Ground-state bootstrap of three planar rotors with chiral coupling

The angles φⱼ have period 2π, and nⱼ = −i ∂/∂φⱼ has no cut-off. H = 0.5n₁² + n₂² + 2n₃² + V, with
  V = 4 sin(φ₁ − φ₃) + 4 sin(φ₁ − φ₂) + 4 sin(φ₂ − φ₃) + 2 cos 3φ₃.
Bound the ground energy E₀ on both sides.

Bounds are rounded outwards (lower ones down, upper ones up). Gaps and growth factors come from the printed numbers.

For an angle θ, write i[H, θ] = 2κm with [θ, m] = i, and V′ = i[m, V]. The stationarity of m sin tθ is the recursion 2κt⟨m cos tθ m⟩ = ⟨V′ sin tθ⟩ − ½κt³⟨cos tθ⟩. For instance, at t = 1:
  θ = φ₁ − φ₃: κ = 2.5, m = 0.2n₁ − 0.8n₃, V′ = 4 cos(φ₁ − φ₃) + 0.8 cos(φ₁ − φ₂) + 3.2 cos(φ₂ − φ₃) + 4.8 sin 3φ₃
    ⟨m cos θ m⟩ = −0.25⟨cos(φ₁ − φ₃)⟩ + 0.32⟨sin(φ₁ − φ₂)⟩ + 0.08⟨sin(φ₂ − φ₃)⟩ − 0.48⟨cos(φ₁ + 2φ₃)⟩ + 0.4⟨sin(2φ₁ − 2φ₃)⟩ + 0.08⟨sin(2φ₁ − φ₂ − φ₃)⟩ + 0.32⟨sin(φ₁ + φ₂ − 2φ₃)⟩ + 0.48⟨cos(φ₁ − 4φ₃)⟩
  θ = φ₁ − φ₂: κ = 1.5, m = (n₁ − 2n₂)/3, V′ = (4 cos(φ₁ − φ₃) + 12 cos(φ₁ − φ₂) − 8 cos(φ₂ − φ₃))/3
    ⟨m cos θ m⟩ = (−16⟨sin(φ₁ − φ₃)⟩ − 9⟨cos(φ₁ − φ₂)⟩ − 8⟨sin(φ₂ − φ₃)⟩ + 8⟨sin(2φ₁ − φ₂ − φ₃)⟩ + 24⟨sin(2φ₁ − 2φ₂)⟩ − 16⟨sin(φ₁ − 2φ₂ + φ₃)⟩)/36

For a real periodic F, H is the local energy ε = (H exp F)/exp F plus a positive form in the operators ∂ⱼ − ∂ⱼF. Take
  F = −0.5 sin(φ₁ − φ₃) − 0.8 sin(φ₁ − φ₂) − 0.5 sin(φ₂ − φ₃) − 0.1 cos 3φ₃
  ∂₁F = −0.5 cos(φ₁ − φ₃) − 0.8 cos(φ₁ − φ₂)
  ∂₂F = 0.8 cos(φ₁ − φ₂) − 0.5 cos(φ₂ − φ₃)
  ∂₃F = 0.5 cos(φ₁ − φ₃) + 0.5 cos(φ₂ − φ₃) + 0.3 sin 3φ₃
  ε = −1.2575 + 0.4 cos(φ₁ − φ₃) + 2.75 sin(φ₁ − φ₃) − 0.5 cos(φ₁ − φ₂) + 2.8 sin(φ₁ − φ₂) − 0.2 cos(φ₂ − φ₃) + 2.5 sin(φ₂ − φ₃) − 0.3 sin(φ₁ + 2φ₃) − 0.3 sin(φ₂ + 2φ₃) + 0.2 cos 3φ₃ − 0.3125 cos(2φ₁ − 2φ₃) − 0.2 cos(2φ₁ − φ₂ − φ₃) − 0.48 cos(2φ₁ − 2φ₂) − 0.5 cos(φ₁ + φ₂ − 2φ₃) + 0.4 cos(φ₁ − 2φ₂ + φ₃) − 0.375 cos(2φ₂ − 2φ₃) + 0.3 sin(φ₁ − 4φ₃) + 0.3 sin(φ₂ − 4φ₃) + 0.09 cos 6φ₃
A sum of squares proves ε ≥ −7.9, so E₀ ≥ −7.9.

At level L, an operator O combines products of up to L of V's exponentials, and of up to L − 1 with one nⱼ. Every state has ⟨O†O⟩ ≥ 0, and the ground state is stationary and has ⟨O†[H, O]⟩ ≥ 0 too. The least and greatest ⟨H⟩ that they allow bound E₀, by exactly checked semidefinite duals. The gap is from the lower bound to the best trial energy, relative to the energy gained from V, −E₀ ≈ 6.04.

L | operators | lower, from ⟨O†O⟩ alone | lower | upper | gap | seconds
1 | 12 | −6.86 | −6.56 | none | 0.086 | 0.08
2 | 62 | −6.093 | −6.058 | 14.04 | 0.0030 | 40

Trial states give E₀ ≤ −5.42 (a product state) and E₀ ≤ −6.040 (all |nⱼ| ≤ 9). With constraints left out at level 2:

restriction | lower | distance from the best trial energy grows by
only multiples of one term's angle | −6.073 | ×1.8
no product of two exponentials | −6.100 | ×3.3
no new operator uses 3φ₃ | −6.17 | ×7.2

The constraints bound other means too. The last two columns are uncertified.

mean of | certified at level 2, with ⟨H⟩ ≤ the trial energy | an optimum of ⟨O†O⟩ ≥ 0 at level 1 | product state
sin(φ₁ − φ₂) | [−0.7135, −0.7048] | −0.71 | −0.67
sin(φ₁ − φ₃) | [−0.667, −0.651] | −0.67 | −0.65
sin(φ₂ − φ₃) | [−0.636, −0.623] | −0.64 | −0.61
cos 3φ₃ | [−0.187, −0.137] | −0.36 | −0.26

Second-order perturbation theory gives −11.31, which is provably too low. The harmonic approximation min V + ½Σω, with min V ≈ −12.392 and ω ≈ 1.79, 4.01, 10.06, gives −4.462, which is provably too high.